Bounds on the magnetization curve of the mixed-spin (1, 1/2) Heisenberg antiferromagnet on a bond-depleted body-centred cubic lattice, J = (1/3, 1, 1)

Spins 1 (A and C sites) and 1/2 (B sites) sit on an infinite body-centred cubic lattice with 1/4 of its bonds removed. Its 3D cell has four sites (A, B1, B2, C), and C(0,0,1) is C shifted by (0,0,1) cells. Each cell's twelve bonds form three symmetry classes:
class 1, J₁ = 1/3: B1–C, B1–C(0,0,1), B2–C, B2–C(0,1,0) (making sheets)
class 2, J₂ = 1: A–B1(−1,0,0), A–B1(−1,1,0), A–B2(−1,0,0), A–B2(−1,0,1) (making sheets)
class 3, J₃ = 1: A–B1, A–B1(0,1,0), A–B2, A–B2(0,0,1) (making sheets)
H = Σ J Sᵢ·Sⱼ − h Σ Sᶻᵢ counts each bond once, with ħ = 1. Bound the ground-state energy per site e at every h ≥ 0, and the field h* at which all spins become polarized.

Decimal bounds and ranges are rounded outwards (lower ends down, upper ends up). Gaps and the trial energy's size come from the rounded bounds.

Let c₁, c₂, c₃ be the mean of ⟨S·S⟩ over each class, and m that of ⟨Sᶻ⟩, which by site letter is m = (1/4)m(A) + (1/2)m(B) + (1/4)m(C). Then e = (1/3)c₁ + c₂ + c₃ − hm. A piece with total spin T has Tᶻ ≤ T, so any rising line under its levels, plotted against T, is an operator inequality in Tᶻ. Averaged over the piece's symmetry copies, it holds for these means in any state. S₁, S₂, … are a piece's spins as listed, and a sum of spins shares its letter with its quantum number.

The bond B1–C has levels −1, 1/2 at T = 1/2, 3/2, so c₁ ≥ max[−1, (3/2)m(B) + (3/2)m(C) − 7/4].
The bond B1(−1,0,0)–A likewise gives c₂ ≥ max[−1, (3/2)m(A) + (3/2)m(B) − 7/4].
The bond B1–A likewise gives c₃ ≥ max[−1, (3/2)m(A) + (3/2)m(B) − 7/4].
(a) On the four-arm star {A, B1, B2, B1(−1,0,0), B1(0,1,0)}, K = S₂+S₃+S₄+S₅ and T = S₁+K give S₁·K = (1/2)T(T+1) − (1/2)K(K+1) − 1. Its lowest level for each T is −2, −3, −1, 2 at T = 0, 1, 2, 3, and Tᶻ averages to m(A) + 4m(B). So
  c₂ + 3c₃ ≥ max[−3, 2m(A) + 8m(B) − 5, 3m(A) + 12m(B) − 7].
(b) On the four-arm star {B1, A, A(1,0,0), A(0,−1,0), A(1,−1,0)}, K = S₂+S₃+S₄+S₅ and T = S₁+K give S₁·K = (1/2)T(T+1) − (1/2)K(K+1) − 3/8. Its lowest level for each T is −1, −3/2, −2, −5/2, 2 at T = 1/2, 3/2, 5/2, 7/2, 9/2, and Tᶻ averages to 4m(A) + m(B). So
  2c₂ + 2c₃ ≥ max[−5/2, 18m(A) + (9/2)m(B) − 73/4].
(c) On the square {B1, B2, A, A(1,0,0)} (opposite corners first), K = S₁+S₂, L = S₃+S₄ and T = K+L give K·L = (1/2)T(T+1) − (1/2)L(L+1) − (1/2)K(K+1). Its lowest level for each T is −2, −3, −1, 2 at T = 0, 1, 2, 3, and Tᶻ averages to 2m(A) + 2m(B). So
  2c₂ + 2c₃ ≥ max[−3, 4m(A) + 4m(B) − 5, 6m(A) + 6m(B) − 7].

Minimizing e under these, with c₁ ≤ 1/2, c₂ ≤ 1/2, c₃ ≤ 1/2, |m(A)| ≤ 1, |m(B)| ≤ 1/2 and |m(C)| ≤ 1, gives a broken line:
h | optimal c₁, c₂, c₃ | optimal m(A), m(B), m(C) | e ≥
0 to 2 | −1, −7/16, −13/16 | 23/48, 7/48, 17/48 | −19/12 − (9/32)h
2 to 50/7 | 5/32, −13/16, −7/16 | 17/48, 13/48, 1 | −115/96 − (91/192)h
50/7 to 19/2 | 1/4, −1/4, −1/4 | 2/3, 1/3, 1 | −5/12 − (7/12)h
above 19/2 | 1/2, 1/2, 1/2 | 1, 1/2, 1 | 7/6 − (3/4)h
As e is concave in h, and its slope is at least −3/4, only the corners need proof, each by a positive combination of the inequalities:
  h = 0: e = (1/3)c₁ + (c₂ + c₃) ≥ −1/3 − 5/4 = −19/12
  h = 2: e = (1/6)(2c₁ − 3m(B) − 3m(C)) + (3/4)(c₂ + c₃) + (1/4)(c₂ + c₃ − 2m(A) − 2m(B)) ≥ −7/12 − 15/16 − 5/8 = −103/48
  h = 50/7: e = (9/7)(−m(C)) + (1/6)(2c₁ − 3m(B) − 3m(C)) + (3/14)(2c₂ − 3m(A) − 3m(B)) + (3/14)(c₂ + 3c₃ − 2m(A) − 8m(B)) + (5/14)(c₂ + c₃ − 2m(A) − 2m(B)) ≥ −9/7 − 7/12 − 3/4 − 15/14 − 25/28 = −55/12
  h = 19/2: e = (15/8)(−m(C)) + (1/6)(2c₁ − 3m(B) − 3m(C)) + (19/48)(2c₂ − 3m(A) − 3m(B)) + (3/16)(2c₃ − 3m(A) − 3m(B)) + (5/24)(c₂ + 3c₃ − 3m(A) − 12m(B)) ≥ −15/8 − 7/12 − 133/96 − 21/32 − 35/24 = −143/24

Trial states give upper bounds. In the cone state the spins have azimuth 0° at A, 180° at B1, 180° at B2, 0° at C in every cell, and one polar angle θ. So e ≤ −(7/6) sin²θ + (7/6) cos²θ − (3/4)h cos θ, which is least at cos θ = (9/56)h, up to 1.
State 1 has A and C down and the rest up: c₁ = −1/2, c₂ = −1/2, c₃ = −1/2 and m = −1/4, so e ≤ −7/6 + (1/4)h.
State 2 has B1 and B2 down and the rest up: c₁ = −1/2, c₂ = −1/2, c₃ = −1/2 and m = 1/4, so e ≤ −7/6 − (1/4)h.
State 3 has all spins up: c₁ = 1/2, c₂ = 1/2, c₃ = 1/2 and m = 3/4, so e ≤ 7/6 − (3/4)h.

The pieces are added one at a time below. Gaps are relative to 1.166, the size of the trial energy at h = 0. The last column is what the inequalities allow once e is at most the trial energy, before that is rounded.
h | e ≥ from bonds | with (a) | with (b) | with (c) | e ≤ | gap | m over its saturated value
0 | −2.334 | −2.000 | −1.584 | −1.584 | −1.166 (state 1) | 36% | ≤ 0.64
2 | −2.834 | −2.500 | −2.209 | −2.146 | −1.666 (state 2) | 41% | 0.05 to 0.76
4 | −3.834 | −3.334 | −3.167 | −3.094 | −2.166 (state 2) | 80% | 0.19 to 0.92
6 | −4.834 | −4.195 | −4.125 | −4.042 | −3.336 (cone) | 61% | 0.39 to 1.00
8 | −5.834 | −5.084 | −5.084 | −5.084 | −4.833 (state 3) | 22% | 0.59 to 1.00

Above h = 19/2 the lower bound equals the polarized state's energy, so h* ≤ 19/2. The cone is lower than that state up to h = 56/9. Small tilts εu, with u = −8, 9, 9, −1 on A, B1, B2, C, do better. As Σ(uᵢ − uⱼ)² is 400, 1156 and 1156 by class, they change a cell's energy by ε²/2 times hΣSᵢuᵢ² − ΣJSᵢSⱼ(uᵢ − uⱼ)² = 146h − 3668/3, which is negative for h < 1834/219. So 8.374 ≤ h* ≤ 9.500.